Order of two Bloch levels at U in an orthorhombic lattice with space group Pnna

A particle in the infinite continuum has H = −∇² + V, with

V = 0.4 C₁ + 0.3 C₂ + 0.4 C₃
C₁ = sin x sin z
C₂ = cos y cos z
C₃ = cos x sin y sin z

The coordinates are the phases bᵢ·r of the cell's reciprocal basis, so ∇² = ∂x² + 1.5∂y² + 2∂z², with energies in units of ħ²b₁²/2m. Reciprocal vectors G = (h, j, l) have integer entries, and |G|² = h² + 1.5j² + 2l².

At Bloch vector k = (1/2, 0, 1/2), sector A is even under (x, y, z) → (x + π, −y + π, z + π), and odd under (−x, −y, −z). Sector B is even under (−x, −y, −z) and (x + π, −y + π, z + π). Bound their lowest levels, E_A and E_B, and Δ = E_B − E_A.

Bounds are rounded outwards (lower ones down, upper ones up), and each term in a sum's upper bound is rounded up. Percentages and bounds on Δ come from the printed numbers.

Term by term V ≥ −(0.4×1 + 0.3×1 + 0.4×1) = −1.1, and subdividing the cell proves V ≥ v = −0.566.

Sector A has symmetrized waves of kinetic energy 0.75, 2.25, 2.25, …, of which ten are needed.

function | kinetic energy t | mean square
f₁ = sin(x/2 − z/2) | 0.75 | 1/2
f₂ = sin(x/2 + z/2) cos y | 2.25 | 1/4
f₃ = cos(x/2 − z/2) sin y | 2.25 | 1/4
f₄ = sin(3x/2 + z/2) | 2.75 | 1/2
f₅ = cos(3x/2 + z/2) sin y | 4.25 | 1/4
f₆ = sin(x/2 + 3z/2) | 4.75 | 1/2
f₇ = cos(x/2 + 3z/2) sin y | 6.25 | 1/4
f₈ = sin(x/2 − 3z/2) cos y | 6.25 | 1/4
f₉ = sin(3x/2 − 3z/2) | 6.75 | 1/2
f₁₀ = cos(3x/2 − 3z/2) sin y | 8.25 | 1/4

C₁f₁ = −(1/4) f₁ − (1/4) f₄ + (1/4) f₆ + (1/4) f₉
C₂f₁ = (1/2) f₂ + (1/2) f₈
C₃f₁ = −(1/4) f₃ − (1/4) f₅ + (1/4) f₇ + (1/4) f₁₀
Vf₁ = −0.1 f₁ + 0.15 f₂ − 0.1 f₃ − 0.1 f₄ − 0.1 f₅ + 0.1 f₆ + 0.1 f₇ + 0.15 f₈ + 0.1 f₉ + 0.1 f₁₀

So f₁ has energy θ = 0.75 − 0.1 = 0.65, and squared couplings (after normalization) w₂ = 0.15²/2 = 0.01125, w₃ = 0.1²/2 = 0.005, w₄ = 0.1² = 0.01, w₅ = 0.1²/2 = 0.005, w₆ = 0.1² = 0.01, w₇ = 0.1²/2 = 0.005, w₈ = 0.15²/2 = 0.01125, w₉ = 0.1² = 0.01 and w₁₀ = 0.1²/2 = 0.005. Orthogonal to f₁, H ≥ t + v ≥ 2.25 − 0.566 = 1.684. By the Schur complement, any E below 1.684 with Σ w/(t + v − E) ≤ θ − E is a lower bound. At E = 0.617 the sum is 0.01625/1.067 + 0.01/1.567 + 0.005/3.067 + 0.01/3.567 + 0.01625/5.067 + 0.01/5.567 + 0.005/7.067 ≤ 0.0153 + 0.0064 + 0.0017 + 0.0029 + 0.0033 + 0.0018 + 0.0008 = 0.0322, and θ − E = 0.033, so E_A ≥ 0.617. Temple's inequality, with variance Σw = 0.0725 and the second level at least 1.684, gives 0.65 − 0.0725/1.034 ≥ 0.579. V averages 0.1 in f₂, so f₁ + u f₂ has energy (0.65 + 0.15 u + 1.175 u²)/(1 + 0.5 u²), and u = −0.088 gives E_A ≤ 0.644.

Sector B starts at t = 0.75, 2.25, 2.25, …, of which ten are needed.

function | t | mean square
g₁ = cos(x/2 − z/2) | 0.75 | 1/2
g₂ = cos(x/2 + z/2) cos y | 2.25 | 1/4
g₃ = sin(x/2 − z/2) sin y | 2.25 | 1/4
g₄ = cos(3x/2 + z/2) | 2.75 | 1/2
g₅ = sin(3x/2 + z/2) sin y | 4.25 | 1/4
g₆ = cos(x/2 + 3z/2) | 4.75 | 1/2
g₇ = sin(x/2 + 3z/2) sin y | 6.25 | 1/4
g₈ = cos(x/2 − 3z/2) cos y | 6.25 | 1/4
g₉ = cos(3x/2 − 3z/2) | 6.75 | 1/2
g₁₀ = sin(3x/2 − 3z/2) sin y | 8.25 | 1/4

C₁g₁ = (1/4) g₁ − (1/4) g₄ − (1/4) g₆ + (1/4) g₉
C₂g₁ = (1/2) g₂ + (1/2) g₈
C₃g₁ = −(1/4) g₃ + (1/4) g₅ + (1/4) g₇ − (1/4) g₁₀
Vg₁ = 0.1 g₁ + 0.15 g₂ − 0.1 g₃ − 0.1 g₄ + 0.1 g₅ − 0.1 g₆ + 0.1 g₇ + 0.15 g₈ + 0.1 g₉ − 0.1 g₁₀

Here θ = 0.75 + 0.1 = 0.85, and w₂ = 0.15²/2 = 0.01125, w₃ = 0.1²/2 = 0.005, w₄ = 0.1² = 0.01, w₅ = 0.1²/2 = 0.005, w₆ = 0.1² = 0.01, w₇ = 0.1²/2 = 0.005, w₈ = 0.15²/2 = 0.01125, w₉ = 0.1² = 0.01 and w₁₀ = 0.1²/2 = 0.005. E must stay below 2.25 − 0.566 = 1.684. At E = 0.813 the sum is 0.01625/0.871 + 0.01/1.371 + 0.005/2.871 + 0.01/3.371 + 0.01625/4.871 + 0.01/5.371 + 0.005/6.871 ≤ 0.0187 + 0.0073 + 0.0018 + 0.0030 + 0.0034 + 0.0019 + 0.0008 = 0.0369, and θ − E = 0.037, so E_B ≥ 0.813. Temple's inequality, with variance Σw = 0.0725, gives 0.85 − 0.0725/0.834 ≥ 0.763. V averages −0.1 in g₂, so g₁ + u g₂ has energy (0.85 + 0.15 u + 1.075 u²)/(1 + 0.5 u²), and u = −0.11 gives E_B ≤ 0.842.

So far 0.169 ≤ Δ ≤ 0.225, which already puts A lower. Now let P project on a sector's n functions of least kinetic energy, listed above or not. Ritz's upper bound ignores the rest. Schur's lower bound keeps the couplings to them, but lowers V to −0.566 among them. Aronszajn's lowers W = V + 0.566 ≥ 0 to WP(PWP)⁻¹PW, and also bounds the second level, which Temple's inequality needs.

sector | n | Ritz (upper) | Schur | Aronszajn | Temple | (upper − best lower)/splitting | time
A | 1 | 0.650 | 0.618 | 0.620 | 0.579 | 15% | 4 ms
A | 3 | 0.641 | 0.624 | 0.624 | 0.603 | 8.7% | 5 ms
A | 7 | 0.6320 | 0.6261 | 0.6262 | 0.6130 | 3.0% | 5 ms
A | 17 | 0.626736 | 0.626712 | 0.626712 | 0.626588 | 0.012% | 5 ms
A | 41 | 0.6267151 | 0.6267138 | 0.6267139 | 0.6267031 | 0.00061% | 9 ms
B | 1 | 0.850 | 0.813 | 0.815 | 0.763 | 18% | 4 ms
B | 3 | 0.838 | 0.819 | 0.819 | 0.792 | 9.7% | 4 ms
B | 7 | 0.8284 | 0.8225 | 0.8226 | 0.8045 | 3.0% | 4 ms
B | 17 | 0.823141 | 0.823107 | 0.823107 | 0.822878 | 0.017% | 4 ms
B | 41 | 0.8231103 | 0.8231091 | 0.8231091 | 0.8230947 | 0.00061% | 7 ms

Hence 0.1963940 ≤ Δ ≤ 0.1963964, and A is lower. Among all the levels at this k (uncertified), E_A is shared by bands 1 and 2 and E_B is shared by bands 3 and 4.

First-order perturbation theory gives Δ = 0.2. Second order gives 0.65 − 0.01625/1.5 − 0.01/2 − 0.005/3.5 − 0.01/4 − 0.01625/5.5 − 0.01/6 − 0.005/7.5 ≈ 0.62495 for A, which is provably too low, by about 0.90% of |Δ|. For B it gives 0.85 − 0.01625/1.5 − 0.01/2 − 0.005/3.5 − 0.01/4 − 0.01625/5.5 − 0.01/6 − 0.005/7.5 ≈ 0.82495, which is provably too high, by about 0.94% of |Δ|.

Against E_A ≈ 0.626714 (from a more precise calculation), at n = 7 the Ritz value, 0.631989, is 0.005275 too high and the Schur bound, 0.626173, is 0.000541 too low. The omitted part of the state has mean kinetic energy 6.6 and mean potential −0.01 (uncertified), where the bound assumes −0.566. Giving every omitted function the least of their kinetic energies, 6.25, makes the Schur bound 0.625668, which multiplies its error by 1.9. Using the floor −1.1 instead makes the Schur bound 0.625537, which multiplies its error by 2.2.